Lattice gas on the bcc lattice, with a hard core and V₇

The infinite bcc lattice consists of the integer points (x, y, z) with all three coordinates even or all odd, with metric R² = x² + y² + z². Each site has an occupation n = 0 or 1, and H = Σ V nᵢnⱼ, counting each pair once, with couplings labelled by symmetry class. No two particles may form a pair of class 1, 2, 3, 4 or 5.

class | R² | example | pairs per site
1 | 3 | (0,0,0) to (1,1,1) | 4
2 | 4 | (0,0,0) to (2,0,0) | 3
3 | 8 | (0,0,0) to (2,2,0) | 6
4 | 11 | (0,0,0) to (3,1,1) | 12
5 | 12 | (0,0,0) to (2,2,2) | 4
7 | 19 | (0,0,0) to (3,3,1) | 12

Bound the least energy per site E₀ at each density θ from 0 to close packing, for V₇ = 1.

With spatial averages θ = ⟨n⟩ and P = ⟨nᵢnⱼ⟩, the energy per site is E = 12V₇P₇. An inequality that holds in every state of a small cluster can be averaged over all the cluster's symmetry images. That makes it a linear constraint on these moments in any configuration, periodic or not. Below, a, b, c, … are the values on a cluster's sites, in order, and brackets give the classes of their pairs. Coexisting domains of two structures attain the chord between their points (θ, E). Kanamori's method proves a chord to be E₀ by writing E minus the chord as a sum of nonnegative terms.

For V₇ = 1, E = 12P₇. A search of periodic cells suggests these structures, with moments (θ, P₇):
I: the empty lattice; (0, 0); E = 0
II: particles only at (0,0,0), with periods (4,0,0), (0,4,0), (0,0,4) (16-site cell, space group Pm-3m); (1/16, 0); E = 0
III: particles only where 6x + 5y + 3z ≡ 0 mod 15 (15-site cell, space group I4/m); (1/15, 1/45); E = 4/15

Chord I–II is exact, as E = 12P₇ ≥ 0.
On the 24-site cluster a (0,0,−2), b (2,0,−2), c (−1,−1,−1), d (1,−1,−1), e (3,−1,−1), f (−1,1,−1), g (1,1,−1), k (3,1,−1), l (0,−2,0), m (2,−2,0), o (0,0,0), p (2,0,0), r (0,2,0), s (2,2,0), t (−1,−1,1), u (1,−1,1), v (3,−1,1), w (−1,1,1), β (1,1,1), γ (3,1,1), ζ (0,0,2), η (2,0,2), κ (0,2,2), ξ (2,2,2), add these lines, whose means follow the arrows:
  −(a + b + d + g + l + m + o + p + r + s + u + β + ζ + η + κ + ξ) → −16θ
  cκ + dκ + dξ + eξ → 4P₇
  aζ + bη + lr + ms − (ce + fk + tv + wγ) → 0, in a further class 6, with R² = 16
  aη + aκ + bζ + bξ + ls + lκ + mr + mξ − (ck + cv + ef + et + fγ + kw + tγ + vw) → 0, in a further class 8, with R² = 20
  aξ + bκ + lξ + mκ − (cγ + ew + fv + kt) → 0, in a further class 9, with R² = 24
Over 93 allowed states the least sum is −1, so L₁ = 1 − 16θ + 4P₇ ≥ 0.
On the 26-site cluster a (0,0,−2), b (2,0,−2), c (0,2,−2), d (2,2,−2), e (−1,−1,−1), f (1,−1,−1), g (−1,1,−1), k (1,1,−1), l (3,1,−1), m (1,3,−1), o (0,−2,0), p (−2,0,0), r (0,0,0), s (2,0,0), t (0,2,0), u (2,2,0), v (−1,−1,1), w (1,−1,1), β (−1,1,1), γ (1,1,1), ζ (3,1,1), η (1,3,1), κ (0,0,2), ξ (2,0,2), π (0,2,2), ρ (2,2,2), add:
  l + m + ζ + η − 2(b + c + ξ + π) − 3(a + κ) − 6(e + f + g + k + o + p + r + s + t + u + v + w + β + γ) → −94θ
  6(eu + uv) + 4(de + vρ) + 2(bv + bβ + cv + cw + eξ + eπ + fπ + gξ) − (bη + cζ + lo + lπ + mp + mξ + oζ + pη) − 4(aζ + aη + lκ + mκ) → 12P₇
  6(ot + ps) − (fm + gl + wη + βζ) − 2(bξ + cπ) − 4dρ → 0, in class 6
  6(ou + pu) + 3(bp + co + oπ + pξ) − (aξ + aπ + bκ + cκ + fη + gζ + lβ + mw) − 4(bρ + cρ + dξ + dπ) → 0, in class 8
  3(do + dp + oρ + pρ) − (bπ + cξ + eζ + eη + lv + mv) − 3(aρ + dκ) → 0, in class 9
Over 127 allowed states the least sum is −6, so L₂ = 3 − 47θ + 6P₇ ≥ 0.
Chord II–III is not proved: E − (64θ − 93/23) = (45/23)L₁ + (16/23)L₂ ≥ 0 falls 1/23 short, at moments (3/46, 1/92) for which no structure was found.
On the tetrahedron a (2,0,0), b (0,2,0), c (0,0,2), d (3,3,3) [ab, ac, bc excluded; ad, bd, cd in class 7], the integer N = a+b+c−d has ⟨N⟩ = 2θ and ⟨N²⟩ = 4θ − 6P₇, so N(N−1) ≥ 0 gives L₃ = θ − 3P₇ ≥ 0.
Also 1/15 − θ = (1/45)L₂ + (2/45)L₃, so III is close-packed.

A linear program at fixed θ also bounds E₀, starting from the range that the one-site moment leaves each term alone (Fréchet's inequalities). The table gives its bound at the θ of II and III as larger clusters are admitted, and the worst gap there, relative to |E| = 4/15 of III.

θ | 1/16 | 1/15 | gap
each term alone (Fréchet) | 0 | 0 | 100%
plus L on ≤ 4 sites | 0 | 0 | 100%
plus L on ≤ 24 sites | 0 | 1/5 | 25%
plus L on ≤ 26 sites | 0 | 4/15 | 0

The searches whose results were kept took 0.9 s, with candidate clusters and inequalities already listed.